Ising model on the two-sublattice honeycomb lattice, with J₁, J₂, J₂′ and J₄

The infinite two-sublattice honeycomb lattice consists of the integer points (x, y) with x − y ≡ 1 (type A) or 2 (type B) mod 3, with metric R² = x² + xy + y². Each site has a spin σ = ±1, and H = Σ J σᵢσⱼ, counting each pair once, with couplings labelled by symmetry class.

class | R² | example | pairs per site
1 | 1 | (1,0) to (0,1), A–B | 3/2
2 | 3 | (1,0) to (0,2), A–A | 3/2
2′ | 3 | (2,0) to (0,1), B–B | 3/2
4 | 7 | (−2,0) to (0,1), A–B | 3

Bound the ground-state energy per site, E₀, for (J₁, J₂, J₂′, J₄) = (3, 3, 2, −1), (8, 2, 1, −1), (−3, 1, −1, 1), (3, 1, 1, −1) and (−4, −3, 4, 3).

With spatial averages C = ⟨σᵢσⱼ⟩, the energy per site is E = (3/2)J₁C₁ + (3/2)J₂C₂ + (3/2)J₂′C₂′ + 3J₄C₄. An inequality that holds in every state of a small cluster can be averaged over all the cluster's symmetry images. That makes it a linear constraint on these moments in any configuration, periodic or not. Below, a, b, c, … are the values on a cluster's sites, in order, and brackets give the classes of their pairs. Each step adds a constraint that the last optimum violates, and minimizes E again. The steps were picked from a wider search, with the final certificate known.

For (3, 3, 2, −1), E = (9/2)C₁ + (9/2)C₂ + 3C₂′ − 3C₄. Term by term, E ≥ −15 at the moments (C₁, C₂, C₂′, C₄) = (−1, −1, −1, 1).
On the triangle a (1,0), b (2,0), c (0,1) [ab, ac in class 1; bc in 2′], ⟨(a+b+c)²⟩ = 3 + 4C₁ + 2C₂′ ≥ 1, as the sum is odd, so L₁ = 1 + 2C₁ + C₂′ ≥ 0. It was −2 at the last optimum; now linear programming gives E ≥ −21/2 at (0, −1, −1, 1).
On the triangle a (1,0), b (3,1), c (0,2) [ac in 2; ab, bc in 4], (a−b+c)² ≥ 1 gives L₂ = 1 + C₂ − 2C₄ ≥ 0. It was −2; now E ≥ −15/2 at (0, −1, −1, 0).
On (1,0), (−1,1), (0,2) [all pairs in class 2], (a+b+c)² ≥ 1 gives L₃ = 1 + 3C₂ ≥ 0. It was −2; now E ≥ −11/2 at (0, −1/3, −1, 1/3).
On (1,−1), (2,0), (0,1) [all pairs in class 2′], (a+b+c)² ≥ 1 gives L₄ = 1 + 3C₂′ ≥ 0. It was −2; now E ≥ −5 at (−1/3, −1/3, −1/3, 1/3).
The certificate is E + 5 = (9/4)L₁ + (3/2)L₂ + L₃ + (1/4)L₄, in which no term is negative. From above, a search of periodic cells suggests σ = −1 only where 4x − y ≡ 1, 2, 4, 11 mod 12 (8-site cell). Per cell 8 of 12, 8 of 12, 8 of 12 and 8 of 24 pairs are antiparallel, which matches the optimum, so E₀ = −5.
Relative to the ordering energy (a uniformly random configuration’s energy minus this one’s), 5, the gap went 200%, 110%, 50%, 10%, 0, and dropping one constraint reopens it to 60% (L₁), 40% (L₂), 40% (L₃) or 10% (L₄). For general couplings the multipliers are 3J₁/4 on L₁, −3J₄/2 on L₂, (J₂ + J₄)/2 on L₃ and (2J₂′ − J₁)/4 on L₄. Varying J₄ alone, the proof holds for −3 ≤ J₄ ≤ 0. Above 0 the structure is beaten by σ = −1 only where x + y ≡ 0 mod 2 (4-site cell), with moments (−1/3, −1/3, −1/3, −1/3).

For (8, 2, 1, −1), E = 12C₁ + 3C₂ + (3/2)C₂′ − 3C₄. With L₁ to L₄, E ≥ −25/2 at (−1, −1/3, 1, 1/3).
On (1,0), (0,1), (0,2) [ab, bc in 1; ac in 2], (a+b+c)² ≥ 1 gives L₅ = 1 + 2C₁ + C₂ ≥ 0. It was −4/3; now E ≥ −21/2 at (−1, 1, 1, 1).
On (0,−1), (1,0), (2,0) [bc in 1; ab in 2; ac in 4], (b+c−a)² ≥ 1 gives L₆ = 1 + C₁ − C₂ − C₄ ≥ 0. It was −2; now E ≥ −15/2 at (−1/2, 0, 0, 1/2).
On a (1,0), b (2,0), c (0,1), d (3,1), e (0,2), f (1,2), g (1,3), add these lines, whose means follow the arrows:
  3fg + 2(ab + ac + ef) + ce → 10C₁
  3ae + eg → 4C₂
  2bc − (bf + cf) − 2df → −2C₂′
  −2(ad + bg + cg + de) → −8C₄
  af + be − 2dg → 0, in a further class 3, with R² = 4
Over 2⁷ states the least sum is −8, so L₇ = 4 + 5C₁ + 2C₂ − C₂′ − 4C₄ ≥ 0. It was −1/2; now E ≥ −43/6 at (−5/9, 1/9, 1/9, 1/3).
The certificate is E + 43/6 = (13/6)L₁ + 2L₅ + (1/3)L₆ + (2/3)L₇. Take σ = −1 only at (0,−1), (1,0), (2,0), (−1,1), (1,2), (0,4), with periods (3,−3), (3,3) (12-site cell). Per cell 14 of 18, 8 of 18, 8 of 18 and 12 of 36 pairs are antiparallel, which matches the optimum, so E₀ = −43/6.
Relative to the ordering energy, 43/6, the gap went 74%, 47%, 4.7%, 0, and dropping one constraint reopens it to 11% (L₁), 33% (L₅), 4.7% (L₆) or 4.7% (L₇). For general couplings the multipliers are (2J₂ + 11J₂′ − J₁ − 6J₄)/6 on L₁, (2J₁ − J₂ − 4J₂′ + 6J₄)/2 on L₅, (2J₁ − 4J₂ − 4J₂′ + 3J₄)/3 on L₆ and (2J₂ + 2J₂′ − J₁ − 6J₄)/6 on L₇. Varying J₂′ alone, the proof holds for −2/11 ≤ J₂′ ≤ 5/4. Above 5/4 the structure is beaten by σ = −1 only where 4x − y ≡ 1, 2, 8, 10, 13, 16, 20 mod 21 (14-site √7×√7 cell), with moments (−3/7, −1/7, −1/7, 3/7).

For (−3, 1, −1, 1), E = −(9/2)C₁ + (3/2)C₂ − (3/2)C₂′ + 3C₄. With L₁ to L₇, E ≥ −19/2 at (1, −1/3, 1, −1).
On the sites of L₅, (a−b+c)² ≥ 1 gives L₈ = 1 − 2C₁ + C₂ ≥ 0. It was −4/3; now E ≥ −15/2 at (1, 1, 1, −1).
On (−1,0), (0,1), (0,2) [bc in 1; ab in 2′; ac in 4], (a−b+c)² ≥ 1 gives L₉ = 1 − C₁ − C₂′ + C₄ ≥ 0. It was −2; now E ≥ −9/2 at (1/3, −1/3, −1/3, −1).
On the sites of L₂, (a+b+c)² ≥ 1 gives L₁₀ = 1 + C₂ + 2C₄ ≥ 0. It was −4/3; now E ≥ −4 at (2/3, 1/3, −1/3, −2/3).
On the sites of L₁, (b+c−a)² ≥ 1 gives L₁₁ = 1 − 2C₁ + C₂′ ≥ 0. It was −2/3; now E ≥ −15/4 at (1/2, 0, 0, −1/2).
On the sites of L₇, add:
  −ce − 2(ab + ac + ef) − 3fg → −10C₁
  3ae + eg → 4C₂
  2bc − (bf + cf) − 2df → −2C₂′
  2(ad + bg + cg + de) → 8C₄
  2dg − (af + be) → 0, in class 3
Over 2⁷ states the least sum is −8, so L₁₂ = 4 − 5C₁ + 2C₂ − C₂′ + 4C₄ ≥ 0. It was −1/2; now E ≥ −7/2 at (5/9, 1/9, 1/9, −1/3).
The certificate is E + 7/2 = (1/2)L₈ + L₉ + (1/2)L₁₂. Take σ = −1 only where x + y ≡ 0, 1, 2 mod 6 (12-site cell). Per cell 4 of 18, 8 of 18, 8 of 18 and 24 of 36 pairs are antiparallel, which matches the optimum, so E₀ = −7/2.
Relative to the ordering energy, 7/2, the gap went 171%, 114%, 29%, 14%, 7.1%, 0, and dropping one constraint reopens it to 11% (L₈), 29% (L₉) or 7.1% (L₁₂). The simpler choice of σ = −1 only where x − y ≡ 1, 2, 8 mod 9 (6-site cell) has moments (1/3, 1/9, 1/9, −5/9), so the certificate's nonzero terms are L₈ = 4/9 and L₁₂ = 2/9, and it lies (1/2)·(4/9) + (1/2)·(2/9) = 1/3 above the lower bound.

For (3, 1, 1, −1), E = (9/2)C₁ + (3/2)C₂ + (3/2)C₂′ − 3C₄. With L₁ to L₁₂, E ≥ −51/14 at (−3/7, −1/7, −1/7, 3/7).
The certificate is E + 51/14 = (12/7)L₁ + (15/14)L₂ + (3/14)L₇. Take σ = −1 only where 4x − y ≡ 1, 2, 8, 10, 13, 16, 20 mod 21 (14-site √7×√7 cell). Per cell 15 of 21, 12 of 21, 12 of 21 and 12 of 42 pairs are antiparallel, which matches the optimum, so E₀ = −51/14.
Relative to the ordering energy, 51/14, dropping one constraint reopens the gap to 14% (L₁), 9.8% (L₂) or 2.9% (L₇). For general couplings the multipliers are (3J₁ − 6J₂ + 15J₂′ − 6J₄)/14 on L₁, (12J₂ + 12J₂′ − 6J₁ − 9J₄)/14 on L₂, (3J₂ + 3J₄)/2 on L₅ and (3J₁ − 6J₂ − 6J₂′ − 6J₄)/14 on L₇. Varying J₂ alone, the proof holds for 1 ≤ J₂ ≤ 3/2. Above 3/2 the structure is beaten by σ = −1 only where 4x − y ≡ 1, 2, 4, 11 mod 12 (8-site cell), with moments (−1/3, −1/3, −1/3, 1/3).

For (−4, −3, 4, 3), E = −6C₁ − (9/2)C₂ + 6C₂′ + 9C₄. With L₁ to L₁₂, E ≥ −35/2 at (1/3, 1, −1/3, −1).
On (2,0), (0,1), (1,3) [ab in 2′; ac, bc in 4], (a+b+c)² ≥ 1 gives L₁₃ = 1 + C₂′ + 2C₄ ≥ 0. It was −4/3; now E ≥ −12 at (1/2, 1, 0, −1/2).
On the sites of L₆, (a−b+c)² ≥ 1 gives L₁₄ = 1 − C₁ − C₂ + C₄ ≥ 0. It was −1; now E ≥ −17/2 at (1/3, 1/3, −1/3, −1/3).
On a (1,−1), b (1,0), c (2,0), d (0,1), e (2,1), f (0,2), g (1,3), add:
  −(bc + bd) − 2ab → −4C₁
  ef − (be + bf + eg + fg) → −3C₂
  ac + ad + cd → 3C₂′
  ae + af + cg + dg → 4C₄
Over 2⁷ states the least sum is −4, so L₁₅ = 4 − 4C₁ − 3C₂ + 3C₂′ + 4C₄ ≥ 0. It was −2/3; now E ≥ −15/2 at (17/37, 1/37, −3/37, −17/37).
The certificate is E + 15/2 = (3/2)L₁₃ + (3/2)L₁₅. Take σ = −1 only at (2,0), (0,1), with periods (3,0), (0,3) (6-site √3×√3 cell). Per cell 6 of 9, 0 of 9, 6 of 9 and 12 of 18 pairs are antiparallel, and the moments are (−1/3, 1, −1/3, −1/3), so E₀ = −15/2.
Relative to the ordering energy, 15/2, the gap went 133%, 60%, 13%, 0, and dropping one constraint reopens it to 16% (L₁₃) or 13% (L₁₅). The simpler choice of σ = −1 on type A and σ = +1 on type B has moments (−1, 1, 1, −1), so the certificate's nonzero term is L₁₅ = 4, and it lies (3/2)·4 = 6 above the lower bound.

The searches whose results were kept took 0.3 s, with candidate clusters and inequalities already listed.